Lehmann's and Ritz's bounds from two functions for a hindered plane rotor

(a) A plane rotor has H = −d²/dθ² + V with V = −(1/20) cos θ + (1/10) cos 2θ, on 2π-periodic functions and in units of its rotational constant. E₀ < E₁ < … are its levels among states even in θ. Enclose E₀ and E₁ with 2 × 2 matrices.
(b) As in (a), with V = −(1/20) cos θ + (1/5) cos 2θ.
(c) As in (a), with V = −(1/20) cos θ + cos 2θ.

Bounds, including those on roots, are rounded outwards (lower ones down, upper ones up). Percentage gaps come from the rounded numbers as printed.

(a) With c = cos θ ∈ [−1, 1], V = c²/5 − c/20 − 1/10.

Without V, level n is n². Since
  V + 1/8 = c²/5 − c/20 + 1/40 = (1/5)(c − 1/8)² + 7/320 ≥ 0
min–max gives E₂ ≥ 4 − 1/8 = 31/8.

Put K = H − 31/8, and take χ₁ = 1 and χ₂ = c. Then Kχ₁ = c²/5 − c/20 − 159/40 and Kχ₂ = c³/5 − c²/20 − 119c/40. Averaging over the normalized measure, ⟨cⁿ⁺²⟩/⟨cⁿ⟩ = (n + 1)/(n + 2) and odd moments vanish, so ⟨c²⟩ = 1/2, ⟨c⁴⟩ = 3/8 and ⟨c⁶⟩ = 5/16. Then
  A₁₁ = (χ₁, Kχ₁) = ⟨c²/5 − c/20 − 159/40⟩ = 1/10 − 159/40 = −31/8
  A₁₂ = (χ₁, Kχ₂) = ⟨c³/5 − c²/20 − 119c/40⟩ = −1/40
  A₂₂ = (χ₂, Kχ₂) = ⟨c⁴/5 − c³/20 − 119c²/40⟩ = 3/40 − 119/80 = −113/80
  B₁₁ = (Kχ₁, Kχ₁) = ⟨c⁴/25 − c³/50 − 127c²/80 + 159c/400 + 25281/1600⟩ = 3/200 − 127/160 + 25281/1600 = 4807/320
  B₁₂ = (Kχ₁, Kχ₂) = ⟨c⁵/25 − c⁴/50 − 111c³/80 + 139c²/400 + 18921c/1600⟩ = −3/400 + 139/800 = 133/800
  B₂₂ = (Kχ₂, Kχ₂) = ⟨c⁶/25 − c⁵/50 − 19c⁴/16 + 119c³/400 + 14161c²/1600⟩ = 1/80 − 57/128 + 14161/3200 = 1597/400
and the overlaps are S = [[1, 0], [0, 1/2]]. A is negative definite, with determinant 17513/3200.

Write E = 31/8 − s. Ritz's det(A + sS) = 0 is 1600s² − 10720s + 17513 = 0, with roots of at least 3.87618 and 2.82381. Lehmann's det(B + sA) = 0 is 3502600s² − 23475855s + 38366206 = 0, with roots of at most 3.87745 and 2.82497. The latter is Ritz's method for 1/K on the vectors Kχ, and gives lower bounds on E₀ and E₁, since K has no third negative level.

So −0.00245 ≤ E₀ ≤ −0.00118 and 1.05003 ≤ E₁ ≤ 1.05119, gaps of 0.12% and 0.11% of the numerical spacing. The uncertified numerical values are −0.002408 and 1.050624.

(b) With c = cos θ ∈ [−1, 1], V = 2c²/5 − c/20 − 1/5.

Without V, level n is n². Since
  V + 1/4 = 2c²/5 − c/20 + 1/20 = (1/80)(c − 2)² + 31c²/80 ≥ 0
min–max gives E₂ ≥ 4 − 1/4 = 15/4.

Put K = H − 15/4, and take χ₁ = 1 and χ₂ = c. Then Kχ₁ = 2c²/5 − c/20 − 79/20 and Kχ₂ = 2c³/5 − c²/20 − 59c/20. Averaging over the normalized measure, ⟨cⁿ⁺²⟩/⟨cⁿ⟩ = (n + 1)/(n + 2) and odd moments vanish, so ⟨c²⟩ = 1/2, ⟨c⁴⟩ = 3/8 and ⟨c⁶⟩ = 5/16. Then
  A₁₁ = (χ₁, Kχ₁) = ⟨2c²/5 − c/20 − 79/20⟩ = 1/5 − 79/20 = −15/4
  A₁₂ = (χ₁, Kχ₂) = ⟨2c³/5 − c²/20 − 59c/20⟩ = −1/40
  A₂₂ = (χ₂, Kχ₂) = ⟨2c⁴/5 − c³/20 − 59c²/20⟩ = 3/20 − 59/40 = −53/40
  B₁₁ = (Kχ₁, Kχ₁) = ⟨4c⁴/25 − c³/25 − 1263c²/400 + 79c/200 + 6241/400⟩ = 3/50 − 1263/800 + 6241/400 = 11267/800
  B₁₂ = (Kχ₁, Kχ₂) = ⟨4c⁵/25 − c⁴/25 − 1103c³/400 + 69c²/200 + 4661c/400⟩ = −3/200 + 69/400 = 63/400
  B₂₂ = (Kχ₂, Kχ₂) = ⟨4c⁶/25 − c⁵/25 − 943c⁴/400 + 59c³/200 + 3481c²/400⟩ = 1/20 − 2829/3200 + 3481/800 = 2251/640
and the overlaps are S = [[1, 0], [0, 1/2]]. A is negative definite, with determinant 7949/1600.

Write E = 15/4 − s. Ritz's det(A + sS) = 0 is 800s² − 5120s + 7949 = 0, with roots of at least 3.7511 and 2.6488. Lehmann's det(B + sA) = 0 is 12718400s² − 81516920s + 126746581 = 0, with roots of at most 3.7565 and 2.653.

So −0.0065 ≤ E₀ ≤ −0.0011 and 1.0970 ≤ E₁ ≤ 1.1012, gaps of 0.49% and 0.38% of the numerical spacing. The uncertified numerical values are −0.00607 and 1.09958.

(c) With c = cos θ ∈ [−1, 1], V = 2c² − c/20 − 1.

Without V, level n is n². Since
  V + 9/8 = 2c² − c/20 + 1/8 = 2c² + (1/8 − c/20) ≥ 0
min–max gives E₂ ≥ 4 − 9/8 = 23/8.

Put K = H − 23/8, and take χ₁ = 1 and χ₂ = c. Then Kχ₁ = 2c² − c/20 − 31/8 and Kχ₂ = 2c³ − c²/20 − 23c/8. Averaging over the normalized measure, ⟨cⁿ⁺²⟩/⟨cⁿ⟩ = (n + 1)/(n + 2) and odd moments vanish, so ⟨c²⟩ = 1/2, ⟨c⁴⟩ = 3/8 and ⟨c⁶⟩ = 5/16. Then
  A₁₁ = (χ₁, Kχ₁) = ⟨2c² − c/20 − 31/8⟩ = 1 − 31/8 = −23/8
  A₁₂ = (χ₁, Kχ₂) = ⟨2c³ − c²/20 − 23c/8⟩ = −1/40
  A₂₂ = (χ₂, Kχ₂) = ⟨2c⁴ − c³/20 − 23c²/8⟩ = 3/4 − 23/16 = −11/16
  B₁₁ = (Kχ₁, Kχ₁) = ⟨4c⁴ − c³/5 − 6199c²/400 + 31c/80 + 961/64⟩ = 3/2 − 6199/800 + 961/64 = 14027/1600
  B₁₂ = (Kχ₁, Kχ₂) = ⟨4c⁵ − c⁴/5 − 5399c³/400 + 27c²/80 + 713c/64⟩ = −3/40 + 27/160 = 3/32
  B₂₂ = (Kχ₂, Kχ₂) = ⟨4c⁶ − c⁵/5 − 4599c⁴/400 + 23c³/80 + 529c²/64⟩ = 5/4 − 13797/3200 + 529/128 = 857/800
and the overlaps are S = [[1, 0], [0, 1/2]]. A is negative definite, with determinant 6323/3200.

Write E = 23/8 − s. Ritz's det(A + sS) = 0 is 1600s² − 6800s + 6323 = 0, with roots of at least 2.875 and 1.374. Lehmann's det(B + sA) = 0 is 2529200s² − 11651050s + 12009889 = 0, with roots of at most 3.05 and 1.558.

So −0.175 ≤ E₀ ≤ 0.000 and 1.317 ≤ E₁ ≤ 1.501, gaps of 11% and 12% of the numerical spacing. The uncertified numerical values are −0.1224 and 1.4670.